H in a harmonic well and in an electric field of 0.002, m = 2: a two-sided bound from Temple's inequality, and the terms that raise the lower bound

An electron moves at distance r from a nucleus of charge 1 fixed at the origin. A harmonic trap centred on the origin has frequency 0.01 along z and 0 across. An electric field of 0.002 is parallel to z. E is the lowest level with angular momentum 2 about the z axis. In atomic units
  H = −∇²/2 + V, with V = −1/r + z/500 + z²/20000.
The task is to bound E from both sides, without a basis set. Proved bounds are rounded outwards at each step, starting from unrounded values. The window and the final percentages come from the printed energies, and a number after “at most” is rounded up.

The configurations are |z| ≤ r. The lowest state is unique and has no nodes beyond those that its symmetry forces, so it is χ times a function of r and z, where χ = (x + iy)². As ∇²χ = 0, ∇²(χf) = χΔf, where Δf = ∇²f + 2∇χ·∇f/χ. Then
  |∇r|² = 1, |∇z|² = 1, ∇r·∇z = z/r, Δr = 6/r, Δz = 0.

Let E₁ be the next level among states of this form, or the start of their continuum if there is none. On these states (H − E)(H − E₁) ≥ 0, as no level lies between. For a trial state with mean ⟨H⟩ < E₁ and variance σ² = ⟨H²⟩ − ⟨H⟩², that gives
  ⟨H⟩ − σ²/(E₁ − ⟨H⟩) ≤ E ≤ ⟨H⟩ (Temple's inequality).
E₁ may be replaced by a proved lower bound that is still above ⟨H⟩, but not by a variational estimate, which is too high. So first bound E₁ from below.

Share the kinetic energy between K = −κ∇²/2 − 1/r and L = −η²∇²/2 + z/500 + z²/20000, with κ + η² = 1.
Take K first. This is hydrogen-like, with levels −1/(2κn²), and among all states with this angular momentum about the axis there is one with n = 3 below those with n = 4. So its two lowest levels are at least K₀ = −1/(18κ) and K₁ = −1/(32κ).
Now take L. This is an oscillator with frequencies 0 across the axis and 0.01η along it, whose potential is lowest at −0.02. Motion across the axis is free, so the spectrum is continuous from its lowest point. So its two lowest levels are at least L₀ = 0.005η − 0.02 and L₁ = 0.005η − 0.02.
By Weyl's inequality, E₁ is at least K₁ + L₀ and at least K₀ + L₁. Scan η from 0 to 0.95 in steps of 0.05. Some of the results, including the best, are:
  η | K₁ + L₀ | K₀ + L₁
  0 | −0.0513 | −0.0756
  0.3 | −0.0529 | −0.0796
  0.6 | −0.0659 | −0.1039
  0.9 | −0.1800 | −0.3079
  0.1 | −0.0511 | −0.0757
The best is η = 0.1, which proves E₁ ≥ −0.0511.

Another way is to use 1/r ≤ 1/ρ, where ρ is the distance from the axis. The motions along and across the axis then separate. Across it, there is a two-dimensional hydrogen-like atom, with levels −1/(2n²), and with this angular momentum the lowest two have n = 5/2 and 7/2, and are −2/25 and −2/49. Along it, there is an oscillator of frequency 0.01, whose two lowest levels of this symmetry are −0.015 and −0.005. Exciting one or the other gives at least −0.0559 or −0.0850, which proves E₁ ≥ −0.0850.

The better of these is E₁ ≥ −0.0511. Now take ψ = χP exp(−S). For any function g,
  H(χg exp(−S)) = χ(Wg + ∇S·∇g − Δg/2) exp(−S), with W = V + ΔS/2 − |∇S|²/2.
The variance is the mean square of Hψ/ψ − ⟨H⟩, the deviation of the local energy. Each round shows how much of it lies in a few regions, but chooses its term by scanning a fixed list of 19 terms for P and 3 for S. A constant in a denominator is tried at two values, and the better is used. Terms are ranked by the lower bound that they give. The best term, one of the next four, the one with the lowest ⟨H⟩ and a few drawn at random are shortlisted and optimized more thoroughly, and the best of them is kept. A large variational calculation, which is no part of the proof, is done first to set the regions and the constants, to measure gains and to judge when to stop.
The tables below are only computed. Those of the shortlists use unrounded values, and leave out near-ties with the best. For each state that is kept, P is optimized again after S is rounded, and ⟨H⟩ and σ² are enclosed by quadrature with rigorous error bounds.

Start with S = 0.34r and P = 1. The local energy is
  W = 0.02/r − 0.0578 + 0.002z + 0.00005z²,
so its mean and variance follow from those of its terms, which are shown rounded:
  term | mean | covariances with the terms so far
  1/r | 0.11333 | 0.002569
  z | 0.000 | 0.0000, 17.30
  z² | 17.30 | −0.490, 0.0, 823.1
Then ⟨H⟩ ≈ −0.054668 and σ² ≤ 7.14×10⁻⁵. Temple's correction is at most 7.14×10⁻⁵/0.00356 ≤ 0.0201, which proves −0.0748 ≤ E ≤ −0.05466.

Round 1. Of four regions, which may overlap, those with the most variance are:
  region | probability | share of σ² | mean deviation there
  r > 20 | 2% | 8% | 0.001
  z < −10 | 1% | 6% | −0.019
  z > 3 | 22% | 53% | 0.012
With S = αr, some shortlisted terms for P have these values of ∇S·∇g − Δg/2:
  g = z²: 2αz²/r − 1
  g = z/(20 + r): αz/(r(20 + r)) + 4z/(r(20 + r)²) − αz/(20 + r)² − z/(20 + r)³
  g = z²/r: −1/r + 4z²/r³ + αz²/r²
  g = r²: 2αr − 7
  g = 1/(20 + r + z): 3/(r(20 + r + z)²) − α/(20 + r + z)² − αz/(r(20 + r + z)²) − 2/(20 + r + z)³ − 2z/(r(20 + r + z)³)
With all the parameters optimized again for each shortlisted term:
  term | its coefficient | ⟨H⟩ | σ² | lower bound
  z in S | 0.060 | −0.056992 | 6.94×10⁻⁶ | −0.05817
  z² in P | −0.0018 | −0.054665 | 6.14×10⁻⁵ | −0.0719
  z/(20 + r) in P | −1.5 | −0.056638 | 1.78×10⁻⁵ | −0.05986
  z²/r in P | −0.014 | −0.054681 | 6.66×10⁻⁵ | −0.0733
  r² in P | −0.00072 | −0.054626 | 6.77×10⁻⁵ | −0.0738
  1/(20 + r + z) in P | −63 | −0.057033 | 8.20×10⁻⁶ | −0.05841
Keep z in S, although 1/(20 + r + z) in P gives a lower ⟨H⟩. Rounded, S = 0.33r + 0.06z and P = 1.
Then ⟨H⟩ ≈ −0.056998 and σ² ≤ 6.92×10⁻⁶. Temple's correction is at most 6.92×10⁻⁶/0.00589 ≤ 0.00118, which proves −0.05818 ≤ E ≤ −0.05699.

Round 2. Of four regions, which may overlap, those with the most variance are:
  region | probability | share of σ² | mean deviation there
  r < 6 | 10% | 22% | −0.0004
  r > 20 | 3% | 17% | −0.0027
  z > 3 | 10% | 40% | 0.0023
With S = αr + βz, some shortlisted terms for P have these values of ∇S·∇g − Δg/2:
  g = z/(5 + r): αz/(r(5 + r)) + β/(5 + r) + 4z/(r(5 + r)²) − αz/(5 + r)² − βz²/(r(5 + r)²) − z/(5 + r)³
  g = rz: −4z/r + 2αz + βr + βz²/r
  g = r²z: −9z + 3αrz + βr² + 2βz²
  g = z²: −1 + 2αz²/r + 2βz
With all the parameters optimized again for each shortlisted term:
  term | its coefficient | ⟨H⟩ | σ² | lower bound
  z/(5 + r) in P | 0.42 | −0.0571096 | 1.70×10⁻⁶ | −0.057393
  rz in P | −0.0023 | −0.0571305 | 6.46×10⁻⁷ | −0.057238
  r²z in P | −0.000094 | −0.0571125 | 1.87×10⁻⁶ | −0.057424
  z² in P | −0.00054 | −0.0569682 | 6.61×10⁻⁶ | −0.058094
Keep rz in P. Rounded, S = 0.331r + 0.038z and P = 1 − 0.0023rz.
Then ⟨H⟩ ≈ −0.0571291 and σ² ≤ 6.59×10⁻⁷. Temple's correction is at most 6.59×10⁻⁷/0.00602 ≤ 1.10×10⁻⁴, which proves −0.057240 ≤ E ≤ −0.057129.

Round 3. Of four regions, which may overlap, those with the most variance are:
  region | probability | share of σ² | mean deviation there
  r > 20 | 4% | 46% | −0.0014
  z < −10 | 7% | 18% | −0.0003
  z > 3 | 9% | 42% | 0.0009
With S = αr + βz, some shortlisted terms for P have these values of ∇S·∇g − Δg/2:
  g = r³: −12r + 3αr² + 3βrz
  g = r²: −7 + 2αr + 2βz
  g = r²z²: −r² − 11z² + 4αrz² + 2βr²z + 2βz³
With all the parameters optimized again for each shortlisted term:
  term | its coefficient | ⟨H⟩ | σ² | lower bound
  r³ in P | 0.000013 | −0.0571412 | 3.53×10⁻⁷ | −0.057200
  r² in P | 0.00038 | −0.0571394 | 3.95×10⁻⁷ | −0.057205
  r²z² in P | 0.0000012 | −0.0571332 | 5.09×10⁻⁷ | −0.057218
  z² in S | 0.00027 | −0.0571290 | 5.57×10⁻⁷ | −0.057221
  z/(5 + r) in P | 0.049 | −0.0571317 | 5.85×10⁻⁷ | −0.057229
Keep r³ in P. Rounded, S = 0.333r + 0.037z and P = 1 − 0.0026rz + 0.000013r³.
Then ⟨H⟩ ≈ −0.05714114 and σ² ≤ 3.54×10⁻⁷. Temple's correction is at most 3.54×10⁻⁷/0.00604 ≤ 5.87×10⁻⁵, which proves −0.0571999 ≤ E ≤ −0.0571411.

Round 4. Of four regions, which may overlap, those with the most variance are:
  region | probability | share of σ² | mean deviation there
  r > 20 | 5% | 49% | −0.0001
  z < −10 | 7% | 23% | 0.0002
  z > 3 | 9% | 42% | 0.0005
With S = αr + βz, some shortlisted terms for P have these values of ∇S·∇g − Δg/2:
  g = z³: −3z + 3αz³/r + 3βz²
  g = 1/(100 + r²): 7/(100 + r²)² − 2αr/(100 + r²)² − 2βz/(100 + r²)² − 4r²/(100 + r²)³
  g = z³/r: −3z/r + 5z³/r³ + 2αz³/r² + 3βz²/r − βz⁴/r³
With all the parameters optimized again for each shortlisted term:
  term | its coefficient | ⟨H⟩ | σ² | lower bound
  z³ in P | 0.000035 | −0.05714365 | 1.74×10⁻⁷ | −0.0571724
  r² in S | 0.00019 | −0.05714036 | 3.39×10⁻⁷ | −0.0571965
  1/(10 + r − z) in P | no gain (meaning under about 1% of what is left to gain)
  1/(20 + r + z) in P | −2.9 | −0.05714145 | 2.73×10⁻⁷ | −0.0571866
  1/(100 + r²) in P | −4.0 | −0.05714093 | 3.47×10⁻⁷ | −0.0571984
  z³/r in P | 0.00036 | −0.05714348 | 2.46×10⁻⁷ | −0.0571841
Keep z³ in P. Rounded, S = 0.333r + 0.036z and P = 1 − 0.00285rz + 0.000013r³ + 0.000034z³.
Then ⟨H⟩ ≈ −0.05714377 and σ² ≤ 1.75×10⁻⁷. Temple's correction is at most 1.75×10⁻⁷/0.00604 ≤ 2.90×10⁻⁵, which proves −0.0571728 ≤ E ≤ −0.0571437.

Round 5. Of four regions, which may overlap, those with the most variance are:
  region | probability | share of σ² | mean deviation there
  r > 20 | 5% | 51% | −0.0003
  z < −10 | 7% | 22% | −0.00047
  z > 3 | 9% | 39% | 0.00024
With S = αr + βz, some shortlisted terms for P have these values of ∇S·∇g − Δg/2:
  g = r: −3/r + α + βz/r
With all the parameters optimized again for each shortlisted term:
  term | its coefficient | ⟨H⟩ | σ² | lower bound
  r²z² in P | 0.00000081 | −0.05714516 | 1.16×10⁻⁷ | −0.0571644
  r² in P | no gain
  r in P | no gain
  1/(20 + r + z) in P | −2.0 | −0.05714409 | 1.40×10⁻⁷ | −0.0571673
Keep r²z² in P. Rounded, S = 0.333r + 0.034z and P = 1 − 0.003rz + 0.0000115r³ + 0.000035z³ + 0.0000008r²z².
Then ⟨H⟩ ≈ −0.05714512 and σ² ≤ 1.19×10⁻⁷. Temple's correction is at most 1.19×10⁻⁷/0.00604 ≤ 1.98×10⁻⁵, which proves −0.0571650 ≤ E ≤ −0.0571451.

Round 6. Of four regions, which may overlap, those with the most variance are:
  region | probability | share of σ² | mean deviation there
  r > 20 | 5% | 39% | −0.00011
  z < −10 | 7% | 25% | −0.00010
  z > 3 | 9% | 49% | 0.00035
With S = αr + βz, some shortlisted terms for P have these values of ∇S·∇g − Δg/2:
  g = z²/(20 + r): −1/(20 + r) + 2αz²/(r(20 + r)) + 2βz/(20 + r) + 5z²/(r(20 + r)²) − αz²/(20 + r)² − βz³/(r(20 + r)²) − z²/(20 + r)³
With all the parameters optimized again for each shortlisted term:
  term | its coefficient | ⟨H⟩ | σ² | lower bound
  r²z in P | 0.0000063 | −0.05714505 | 1.14×10⁻⁷ | −0.0571640
  z²/(20 + r) in P | −0.0073 | −0.05714552 | 6.77×10⁻⁸ | −0.0571567
  1/(100 + r²) in P | no gain
  z² in P | −0.00025 | −0.05714543 | 7.09×10⁻⁸ | −0.0571572
  z² in S | 0.00035 | −0.05714597 | 4.21×10⁻⁸ | −0.0571529
  r² in S | no gain
Keep z² in S. Rounded, S = 0.332r + 0.035z + 0.00034z² and P = 1 − 0.0029rz + 0.000009r³ + 0.000017z³ + 0.0000017r²z².
Then ⟨H⟩ ≈ −0.057146004 and σ² ≤ 4.24×10⁻⁸. Temple's correction is at most 4.24×10⁻⁸/0.00604 ≤ 7.02×10⁻⁶, which proves −0.05715303 ≤ E ≤ −0.05714600.
Only six rounds were planned, so stop here.

The window is 7.0×10⁻⁶ wide. The large variational calculation gives E ≈ −0.05714701 and E₁ ≤ −0.0427 (computed). So 86% of the window lies below E, and a better bound on E₁ could cut Temple's correction by at most 59%.